TM gap above band 4 of a rectangular photonic crystal of round rods, with plane group p2gg

Light in the plane of an infinite crystal obeys −∇²E = (2πν)² εE, for the field perpendicular to the plane, where ν is 1 over the vacuum wavelength. The cell is spanned by perpendicular vectors of lengths 1 and 1.25. With centres in fractional coordinates, ε = 16 in discs of radius 0.07 centred at (0.2, 0.6), (0.3, 0.1), (0.7, 0.9) and (0.8, 0.4); and ε = 1 elsewhere. Bound max ν₄(k) and min ν₅(k) over the Brillouin zone.

Bounds, including that on |k|, are rounded outwards (lower ones down, upper ones up). So are the percentages that bound gap/midgap, which come from the printed bounds on ν.

Wave vectors are listed in the reciprocal basis, so exp(2πi G·r) is periodic for integers G = (h, j), and |G|² = h² + 0.64j². The discs fill f = 4×π×0.07²/1.25 ≈ 0.04926 of the cell. So ε has mean 1.739 and Fourier coefficients 15 × f F S, where F = 2J₁(x)/x at x = 2π|G| × radius, and S is the mean of exp(−2πi G·r) over the centres. These are the first few, with each entry calculated from unrounded values:

G | G² | x | F | S | coefficient
(0, 1) | 0.64 | 0.35 | 0.985 | 0 | 0
(1, 0) | 1 | 0.44 | 0.976 | 0 | 0
(1, 1) | 1.64 | 0.56 | 0.961 | −0.25 | −0.177
(0, 2) | 2.56 | 0.70 | 0.939 | 0.309 | 0.214
(1, 2) | 3.56 | 0.83 | 0.916 | −0.905 | −0.612
(2, 0) | 4 | 0.88 | 0.906 | −0.809 | −0.542
(2, 1) | 4.64 | 0.95 | 0.892 | 0.345 | 0.228

Write [g] for a function's matrix in the kept plane waves. Ritz's method, with [ε], gives upper bounds. By Cauchy–Schwarz, multiplication by a positive g is at least the operator that is [1/g]⁻¹ on those waves and 0 on the rest. Apply that to g = c − ε, with a constant c > 16. The omitted waves then decouple and see ε = c. So replacing [ε] by c − [1/g]⁻¹ gives lower bounds, so long as each omitted wave has |k + G|² ≥ cν².

Symmetry and time reversal leave 1/4 of the zone, a quadrilateral with corners Γ = (0, 0), Y = (0, 1/2), X = (1/2, 0) and S = (1/2, 1/2). There |k| ≤ 0.641, so c = (least omitted |G| − 0.641)²/0.97², rounded down, serves up to ν = 0.97. Where a coarse search puts the edges:

waves | next G² | c | ν₄ at Y | ν₅ at (3/8, 0) | time
15 | 4 | 1.96 | ≤ 0.639, no lower bound | ≤ 0.902, no lower bound | 4 ms
47 | 11.56 | 8.09 | ≤ 0.583, no lower bound | ≤ 0.888, no lower bound | 7 ms
133 | 35.24 | 29.8 | [0.532, 0.561] | [0.852, 0.877] | 37 ms
353 | 89.96 | 83.1 | [0.5526, 0.5582] | [0.8688, 0.8714] | 0.3 s

With 353 waves, the symmetry points and corners have:

k | vacuum ν² | ν₄ | ν₅
Γ | 0, 16/25 (×2), 1 (×2) | [0.543, 0.549] | [0.900, 0.903]
Y | 4/25 (×2), 29/25 (×4) | [0.552, 0.559] | [0.896, 0.899]
X | 1/4 (×2), 0.89 (×4) | [0.523, 0.529] | [0.872, 0.875]
S | 0.41 (×4), 1.69 (×4) | [0.455, 0.460] | [0.874, 0.878]

The quadratic form is convex in k. So on a triangle, the top Ritz value in the centre's four lowest states is greatest at a corner, and bounds ν₄ from above. Five triangles give ν₄ ≤ 0.5894, as the worst cell keeps the better bound that the same test gave on a larger cell, from which it was cut:

corners | its ν there | bound kept from a larger cell
Γ, Y, (1/4, 1/4) | 0.5589, 0.5791, 0.5546 | –
Γ, (1/4, 0), (1/4, 1/4) | 0.5744, 0.5360, 0.5641 | –
(1/4, 0), X, (1/4, 1/4) | 0.5383, 0.5506, 0.5504 | –
(1/4, 1/4), Y, S | 0.5514, 0.6084, 0.4968 | 0.5894 on Γ, Y, S
(1/4, 1/4), X, S | 0.5554, 0.5733, 0.4886 | –

For ν₅, take the lower-bound form, replace it by its tangent in k at the centre, and add a large penalty, of rank four, on its own four lowest states there. The least eigenvalue is then at most ν₅², and concave in k, so it's least at a corner. Five triangles give ν₅ ≥ 0.8258:

corners | its ν there
Γ, Y, (1/4, 1/4) | 0.8623, 0.8675, 0.8585
Γ, (1/4, 0), (1/4, 1/4) | 0.8829, 0.8687, 0.8580
(1/4, 0), X, (1/4, 1/4) | 0.8676, 0.8463, 0.8546
(1/4, 1/4), Y, S | 0.8645, 0.8587, 0.8258
(1/4, 1/4), X, S | 0.8582, 0.8301, 0.8402

Now bisect the worst cell repeatedly, each half keeping its parent's bound if that is better.

triangles | max ν₄ ≤ | min ν₅ ≥ | gap/midgap ≥ | time
2 + 2 | 0.6289 | 0.7710 | 20.3% | 0.1 s
5 + 5 | 0.5894 | 0.8258 | 33.4% | 0.4 s
20 + 20 | 0.5607 | 0.8630 | 42.4% | 2.4 s
80 + 80 | 0.5586 | 0.8683 | 43.4% | 11 s
80 + 240 | 0.5586 | 0.8686 | 43.4% | 25 s

So 0.5586 < ν < 0.8686 has no TM mode. Conversely ν₄ ≥ 0.5526 at Y and ν₅ ≤ 0.8714 at (3/8, 0), which encloses both edges and limits the ratio to 44.8%. Before rounding, the cutoff's uncertainty in those two levels makes up 93% of the enclosures' combined width. Those two Ritz states hold 86% and 21% of their electric energy where ε = 16.

TE modes fill this gap: band 2 runs from below 0.384 at Y to above 0.734 at Γ and band 3 runs from below 0.619 at S to above 0.968 at Y.

With 147 waves and other sizes:

radius | max ν₄ | min ν₅
0.055 | [0.570, 0.653] | [0.872, 0.911]
0.065 | [0.527, 0.588] | [0.847, 0.891]
0.075 | [0.487, 0.537] | [0.816, 0.867]
0.085 | [0.452, 0.497] | [0.778, 0.836]

Raising ε anywhere lowers every frequency, so 0.653 < ν < 0.778 stays free of TM modes even if each radius errs independently by up to 0.015.